Ground-state bootstrap of a Kerr oscillator with two- and four-photon driving

A bosonic mode a has, with no cut-off on the number of quanta,
  H = a†²a² + a†a − 0.5(a†² + a²) − 0.1(a†⁴ + a⁴).
Bound its lowest eigenvalue E₀ on both sides.

Bounds, including derived ones, are rounded outwards (lower ones down, upper ones up). Widths and growth factors come from the printed numbers, and keep two significant digits.

Means are taken in a ground state, averaged over a → −a and complex conjugation, so they are real. The equation of motion is
  [a, H] = −0.4a†³ + 2a†a² − a† + a
For y(m, n) = ⟨a†ᵐaⁿ⟩, stationarity is the recursion
  0.4n y(m + 3, n − 1) + 2(m − n) y(m + 1, n + 1) − 0.4m y(m − 1, n + 3) + 0.6n(n − 1) y(m + 2, n − 2) + n y(m + 1, n − 1) + (m − n)(m + n) y(m, n) − m y(m − 1, n + 1) − 0.6m(m − 1) y(m − 2, n + 2) + 0.4n(n − 2)(n − 1) y(m + 1, n − 3) + 0.5n(n − 1) y(m, n − 2) − 0.5m(m − 1) y(m − 2, n) − 0.4m(m − 2)(m − 1) y(m − 3, n + 1) + 0.1n(n − 3)(n − 2)(n − 1) y(m, n − 4) − 0.1m(m − 3)(m − 2)(m − 1) y(m − 4, n) = 0
Some of its first cases, as ⟨[O, H]⟩ = 0, are
  O = a²: 3.2⟨a†a³⟩ + 2.8⟨a²⟩ − 2⟨a†a⟩ − 1 = 0
  O = a†a³: 0.4⟨a⁶⟩ + 2.8⟨a†²a⁴⟩ + ⟨a⁴⟩ + 4.4⟨a†a³⟩ − 3⟨a†²a²⟩ − 2.4⟨a²⟩ − 3⟨a†a⟩ = 0
  O = a⁴: 8⟨a†a⁵⟩ − 1.6⟨a†³a³⟩ + 16⟨a⁴⟩ − 4⟨a†a³⟩ − 7.2⟨a†²a²⟩ − 6⟨a²⟩ − 9.6⟨a†a⟩ − 2.4 = 0
  O = a†a⁵: 0.4⟨a⁸⟩ + 8⟨a†²a⁶⟩ − 2⟨a†⁴a⁴⟩ + ⟨a⁶⟩ + 24⟨a†a⁵⟩ − 5⟨a†²a⁴⟩ − 12⟨a†³a³⟩ − 10⟨a†a³⟩ − 24⟨a†²a²⟩ − 12⟨a†a⟩ = 0
No operator lowers the ground energy, so ⟨O†[H, O]⟩ ≥ 0:
  O = a: 0.4⟨a⁴⟩ − 2⟨a†²a²⟩ + ⟨a²⟩ − ⟨a†a⟩ ≥ 0
  O = a†: −0.4⟨a⁴⟩ + 2⟨a†²a²⟩ − ⟨a²⟩ + 5⟨a†a⟩ + 1 ≥ 0
  O = a†a: 1.6⟨a⁴⟩ + 2⟨a²⟩ ≥ 0
  O = a²: 0.8⟨a†a⁵⟩ − 4⟨a†³a³⟩ + 1.2⟨a⁴⟩ + 2⟨a†a³⟩ − 4⟨a†²a²⟩ + ⟨a²⟩ ≥ 0
  O = a†²: −0.8⟨a†a⁵⟩ + 4⟨a†³a³⟩ − 2.8⟨a⁴⟩ − 2⟨a†a³⟩ + 28⟨a†²a²⟩ − 5⟨a²⟩ + 40⟨a†a⟩ + 8 ≥ 0

For a short certificate, H equals −0.172 + Σ v†Gv, where the positive pivots of G's Gaussian elimination show that it is a sum of squares:
  v = (a², a†², 1), G = [0.98978, −0.1, −0.2755; −0.1, 0.01022, 0.0278; −0.2755, 0.0278, 0.07952], pivots ≈ 0.99, 1.2×10⁻⁴, 0.0028
    v†Gv = −0.1(a†⁴ + a⁴) + a†²a² − 0.2477(a†² + a²) + 0.04088a†a + 0.09996
  v = (a, a†), G = [0.88708, −0.2523; −0.2523, 0.07204], pivots ≈ 0.89, 2.8×10⁻⁴
    v†Gv = −0.2523(a†² + a²) + 0.95912a†a + 0.07204
So E₀ ≥ −0.172.

By themselves, squares O†O with O above degree 2 add nothing, since their leading terms can't cancel. They count in the rows that impose both ⟨O†O⟩ ≥ 0 and ⟨O†[H, O]⟩ ≥ 0. The table has the least and greatest ⟨H⟩ that the constraints allow, for all O up to a degree, from exactly checked semidefinite duals. The width between them is relative to 0.168, the best upper bound's gain over the best coherent state, whose energy is about 0.

constraints | free moments | lower | upper | width | seconds
squares only | 5 | −0.16860 | none | — | 0.01
both, degree 2 | 6 | −0.16860 | −0.1660 | 0.015 | 0.03
both, degree 3 | 8 | −0.1683910 | −0.168323 | 4.0×10⁻⁴ | 0.04
both, degree 4 | 10 | −0.168389705 | −0.168389704 | 6.0×10⁻⁹ | 0.05

A trial state with 70 oscillator states gives E₀ ≤ −0.168389704. With constraints left out at degree 3, each bound's distance from the opposite end of the best interval, [−0.168389705, −0.168389704], grows by the factor in brackets:

restriction | lower | upper
O above degree 2 only annihilates | −0.168444 (×42) | −0.1660 (×36)
O above degree 2 has at most one creation operator | −0.168420 (×23) | −0.1661 (×34)
⟨O†[H, O]⟩ ≥ 0 only to degree 2, stationarity kept | −0.1683910 (×1.0) | −0.1662 (×33)
⟨O†O⟩ only to degree 2 | −0.16860 (×160) | −0.16796 (×6.4)

With ⟨H⟩ at most the trial state's energy, the constraints bound other means, beside uncertified values.

mean of | certified at degree 3 | an optimum with squares only
a†a | [0.08978, 0.08984] | 0.088
a†²a² | [0.12001, 0.12003] | 0.12
a†² + a² | [0.62506, 0.62527] | 0.62

The vacuum gives E₀ ≤ 0. On the Fock states |0⟩, |2⟩, |4⟩, |6⟩,
  H = [0, −0.5√2, −0.2√6, 0; −0.5√2, 4, −√3, −0.6√10; −0.2√6, −√3, 16, −0.5√30; 0, −0.6√10, −0.5√30, 36],
and the vector (1, 0.2, 0.05, 0.01) gives E₀ ≤ −0.1661. The ratio ⟨a†²a²⟩/⟨a†a⟩² is in [14.868, 14.892], so the quanta are bunched. The variance of i(a† − a) is in [0.5542, 0.5547], below the vacuum's 1.